The equation of state of the Hubbard model with correlated hopping on a chain with triangles, hexagons and four sites per cell

Spin-½ electrons move on an infinite one-dimensional lattice with sites A, B, C and D in each cell. Each cell's bonds, with the far end's cell offset in brackets, are of three types:
  α: A–B, A–C, B–D, C–D
  β: A–D
  γ: B–B(1), C–C(1)
Coordination numbers are 3 for A and D, and 4 for B and C.

  H = Σ_bonds [−t T_ij + κ(X_ij + X_ji)] + Σ_sites U d_i,

with T_ij = Σ_σ (c†_iσ c_jσ + h.c.), n_i = n_i↑ + n_i↓, d_i = n_i↑ n_i↓ and X_ij = Σ_σ (c†_iσ c_jσ + h.c.) n_i,−σ. Here t = 1, κ = 0.4 and U = 2. Let e(n) be the ground-state energy per site at n electrons per site. What do bounds on it prove about the chemical potential, the charge gap at n = 1/2 and phase separation?

Bounds are rounded outwards (lower ones down, upper ones up), and the lines' intercepts down. Percentages come from the printed numbers.

Lower bounds come from Anderson's argument. In a symmetry-averaged state equivalent terms have equal means, so one cell of H − μ Σ n_i has the same mean as any cluster operator h with the same total coefficient for each type of term. That mean is at least the lowest level of h over all particle numbers. The equivalent sites are A ~ D and B ~ C. The coefficients are optimized on the sites A0 B0 D0 B1, and then on A0 B0 C0 D0 A1 B1 C1 D1, in 2 s a point. Sites are named by position, so B1 is site B of cell 1. Upper bounds are from matrix-product states of bond dimension up to 56. The gap between the two is given relative to the energy that the upper bound gains over uncorrelated sites, filled at random so as to minimize just the on-site terms.

At n = 1/2, with sites numbered from 1 as listed, the coefficients on four sites, at μ = 0, round to
  h = −4(T_12 + T_23)/2 − T_13 − 2 T_24 + 1.6(X_12 + X_32)/2 + 1.6(X_21 + X_23)/2 + 0.8(X_13 + X_31)/2 + 1.59 X_24 + 0.01 X_42 + 4(d_1 + d_3)/2 + 2.29 d_2 + 1.71 d_4 + 0.48 n_2 − 0.48 n_4.
With 0, 1, 2, … electrons the lowest levels are about 0.00, −3.71, −5.494, −5.492, −4.62, −2.10, 0.27, 4.90, 8.00. The proved minimum gives e ≥ −5.4939/4 ≥ −1.374.

The table's other lower bounds, including all those on 8 sites, come from separate certificates that are not shown. Unless stated otherwise, what follows uses the better lower bound in each row. Each certificate holds at every density, as a line of slope μ below e(n).
n | lower bound, 4 sites | lower bound, 8 sites | upper bound | uncorrelated sites | gap | the better bound's line
1/4 | −0.891 | −0.818 | −0.726 | 0 | 13% | −0.452 − 1.465n
1/2 | −1.374 | −1.121 | −1.034 | 0 | 8.4% | −0.89 − 0.462n
3/4 | −1.231 | −1.120 | −0.969 | 0 | 16% | −2.17 + 1.399n
1 | −0.762 | −0.653 | −0.454 | 0 | 44% | −2.935 + 2.282n
5/4 | −0.160 | −0.070 | 0.105 | 0.500 | 44% | −2.989 + 2.335n
3/2 | 0.442 | 0.514 | 0.677 | 1.000 | 50% | −2.999 + 2.342n
7/4 | 1.221 | 1.248 | 1.315 | 1.500 | 36% | −3.95 + 2.97n
Exactly, e(0) = 0 and e(2) = 2.

Since e is convex, its slopes on either side of n lie between those of any chords to a lower and a higher density. The best chords give:
  n = 1/4: μ ≥ (−0.818 − 0)/0.25 ≥ −3.28 and μ ≤ (−1.034 + 0.818)/0.25 ≤ −0.86
  n = 1/2: μ ≥ (−1.121 + 0.726)/0.25 ≥ −1.58 and μ ≤ (−0.969 + 1.121)/0.25 ≤ 0.61
  n = 3/4: μ ≥ (−1.120 + 1.034)/0.25 ≥ −0.35 and μ ≤ (0.677 + 1.120)/0.75 ≤ 2.40
  n = 1: μ ≥ (−0.653 + 0.969)/0.25 ≥ 1.26 and μ ≤ (1.315 + 0.653)/0.75 ≤ 2.63
  n = 5/4: μ ≥ (−0.070 + 0.969)/0.5 ≥ 1.79 and μ ≤ (2 + 0.070)/0.75 ≤ 2.76
  n = 3/2: μ ≥ (0.514 + 0.969)/0.75 ≥ 1.97 and μ ≤ (2 − 0.514)/0.5 ≤ 2.98
  n = 7/4: μ ≥ (1.248 − 0.105)/0.5 ≥ 2.28 and μ ≤ (2 − 1.248)/0.25 ≤ 3.01
The charge gap at n = 1/2, the jump of the slope, is at most 0.61 + 1.58 = 2.19. Chords cannot show that it is positive.

If two densities coexist, e is linear between them. That rules out these pairs, and any that enclose them:
  0 and 1/2: mixed with weights 1/2 and 1/2, they have energy at least −0.561, but e(1/4) ≤ −0.726;
  1/4 and 3/4: mixed with weights 1/2 and 1/2, they have energy at least −0.969, but e(1/2) ≤ −1.034;
  1/2 and 1: mixed with weights 1/2 and 1/2, they have energy at least −0.887, but e(3/4) ≤ −0.969;
  1 and 2: mixed with weights 1/4 and 3/4, they have energy at least 1.336, but e(7/4) ≤ 1.315.

At a given μ the density minimizes e − μn. A line a + sn and a trial value Φ of e − μn then require a + (s − μ)n ≤ Φ.
  At μ = −0.5 the state with n = 1/2 reaches −0.784, so n ≥ (−0.784 + 0.452)/(−1.465 + 0.5) ≥ 0.34 and n ≤ (−0.784 + 2.170)/(1.399 + 0.5) ≤ 0.73.
  At μ = 0.5 the state with n = 3/4 reaches −1.344, so n ≥ (−1.344 + 0.890)/(−0.462 − 0.5) ≥ 0.47 and n ≤ (−1.344 + 2.935)/(2.282 − 0.5) ≤ 0.90.
  At μ = 1 the state with n = 3/4 reaches −1.719, so n ≥ (−1.719 + 0.890)/(−0.462 − 1) ≥ 0.56 and n ≤ (−1.719 + 2.935)/(2.282 − 1) ≤ 0.95.
  At μ = 2 the state with n = 3/4 reaches −2.469, so n ≥ (−2.469 + 0.890)/(−0.462 − 2) ≥ 0.64 and n ≤ (−2.469 + 3.950)/(2.97 − 2) ≤ 1.53.